Testing the largest local energy for a Morse-like well

(a) A particle on the line has H = −d²/dx² + V with V = (1/4)e^(−4x) − 16e^(−x) (ħ²/2m = 1). E₀ is its lowest energy. Put y = e^(−x) > 0, so that y′ = −y and V = y⁴/4 − 16y. Let φ > 0 have −φ′/φ = W, where W = −3y²/2 + y + 4. Prove or refute the claim E₀ ≤ sup Hφ/φ.
(b) As in (a), with V = 2e^(−4x) − 16e^(−x) (which becomes 2y⁴ − 16y) and W = 3 − 3y².
(c) As in (a), with V = 4e^(−4x) − 16e^(−x) (which becomes 4y⁴ − 16y) and W = −2y² − 3y + 3.

Bounds are rounded outwards (lower ones down, upper ones up). Gaps and percentages come from the rounded numbers as printed.

(a) The local energy is U = Hφ/φ = V + W′ − W². Here
  W′ = 3y² − y and W² = 9y⁴/4 − 3y³ − 11y² + 8y + 16
  U = −2y⁴ + 3y³ + 14y² − 25y − 16
  −16 − U = 2y⁴ − 3y³ − 14y² + 25y = y(y − 2)²(2y + 4) + y(y − 3)² ≥ 0
so sup U ≤ −16. As W runs from −∞ to 4, φ decays and its energy is an average of U, and the claim is true.

The other half of Barta's inequality, E₀ ≥ inf U, holds for any other W too, and needs no decay. With W = by² + a, U = (1/4 − b²)y⁴ − (2ab + 2b)y² − 16y − a², and inf U is largest near a = 2.55 and b = −0.500. For W = 5/2 − y²/2,
  W′ = y² and W² = y⁴/4 − 5y²/2 + 25/4
  U = 7y²/2 − 16y − 25/4
  U + 687/28 = 7y²/2 − 16y + 128/7 = (7/2)(y − 16/7)² ≥ 0
so E₀ ≥ −687/28 > −24.54.

Upper bound. Take ψ = χ = y^(13/2) e^(−3y), so that ψ′/χ = 3y − 13/2. Averaging over the normalized χ², ⟨yⁿ⁺¹⟩/⟨yⁿ⟩ = (n + 13)/6, so ⟨y⟩ = 13/6, ⟨y²⟩ = 91/18 and ⟨y⁴⟩ = 910/27. Then
  kinetic = ⟨9y² − 39y + 169/4⟩ = 91/2 − 169/2 + 169/4 = 13/4
  potential = ⟨y⁴/4 − 16y⟩ = 455/54 − 104/3 = −1417/54
and E₀ ≤ 13/4 − 1417/54 = −2483/108 < −22.99.

So −24.54 ≤ E₀ ≤ −22.99, a gap of 22% of the zero-point energy (7.20). Numerically (uncertified) E₀ ≈ −23.043. On the same scale the lower bound misses it by 21%, and the upper bounds −16.00 and −22.99 by 98% and 0.74%.

(b) Here
  W′ = 6y² and W² = 9y⁴ − 18y² + 9
  U = −7y⁴ + 24y² − 16y − 9
  −192/25 − U = 7y⁴ − 24y² + 16y + 33/25 = (y − 11/10)²(7y² + 77y/5 + 1083/1100) + (117/275)(y − 11/20)² ≥ 0
so sup U ≤ −192/25 = −7.68. As W runs from −∞ to 3, φ decays and its energy is an average of U, and the claim is true.

With W = by² + a, U = (2 − b²)y⁴ − (2ab + 2b)y² − 16y − a², and inf U is largest near a = 1.63 and b = −1.41. For W = 5/3 − 4y²/3,
  W′ = 8y²/3 and W² = 16y⁴/9 − 40y²/9 + 25/9
  U = 2y⁴/9 + 64y²/9 − 16y − 25/9
  U + 23/2 = 2y⁴/9 + 64y²/9 − 16y + 157/18 = (y − 1)²(2y²/9 + 4y/9 + 38/9) + (32/9)(y − 9/8)² ≥ 0
so E₀ ≥ −23/2 = −11.5.

Upper bound. Take ψ = χ = y⁴ e^(−4y), so that ψ′/χ = 4y − 4. Averaging over the normalized χ², ⟨yⁿ⁺¹⟩/⟨yⁿ⟩ = (n + 8)/8, so ⟨y⟩ = 1, ⟨y²⟩ = 9/8 and ⟨y⁴⟩ = 495/256. Then
  kinetic = ⟨16y² − 32y + 16⟩ = 18 − 32 + 16 = 2
  potential = ⟨2y⁴ − 16y⟩ = 495/128 − 16 = −1553/128
and E₀ ≤ 2 − 1553/128 = −1297/128 < −10.13.

So −11.50 ≤ E₀ ≤ −10.13, a gap of 28% of the zero-point energy (4.92). Numerically (uncertified) E₀ ≈ −10.196. On the same scale the lower bound misses it by 27%, and the upper bounds −7.68 and −10.13 by 51% and 1.3%.

(c) Here
  W′ = 4y² + 3y and W² = 4y⁴ + 12y³ − 3y² − 18y + 9
  U = −12y³ + 7y² + 5y − 9
  −6 − U = 12y³ − 7y² − 5y + 3 = 12y(y − 2/3)² + 9(y − 31/54)² + 11/324 ≥ 0
so sup U ≤ −6. As W runs from −∞ to 3, φ decays and its energy is an average of U, and the claim is true.

With W = by² + a, U = (4 − b²)y⁴ − (2ab + 2b)y² − 16y − a², and inf U is largest near a = 1.40 and b = −2.00. For W = 3/2 − 2y²,
  W′ = 4y² and W² = 4y⁴ − 6y² + 9/4
  U = 10y² − 16y − 9/4
  U + 26/3 = 10y² − 16y + 77/12 = 10(y − 4/5)² + 1/60 ≥ 0
so E₀ ≥ −26/3 > −8.67.

Upper bound. Take ψ = χ = y⁴ e^(−5y), so that ψ′/χ = 5y − 4. Averaging over the normalized χ², ⟨yⁿ⁺¹⟩/⟨yⁿ⟩ = (n + 8)/10, so ⟨y⟩ = 4/5, ⟨y²⟩ = 18/25 and ⟨y⁴⟩ = 99/125. Then
  kinetic = ⟨25y² − 40y + 16⟩ = 18 − 32 + 16 = 2
  potential = ⟨4y⁴ − 16y⟩ = 396/125 − 64/5 = −1204/125
and E₀ ≤ 2 − 1204/125 = −954/125 < −7.63.

So −8.67 ≤ E₀ ≤ −7.63, a gap of 24% of the zero-point energy (4.33). Numerically (uncertified) E₀ ≈ −7.674. On the same scale the lower bound misses it by 23%, and the upper bounds −6.00 and −7.63 by 39% and 1.0%.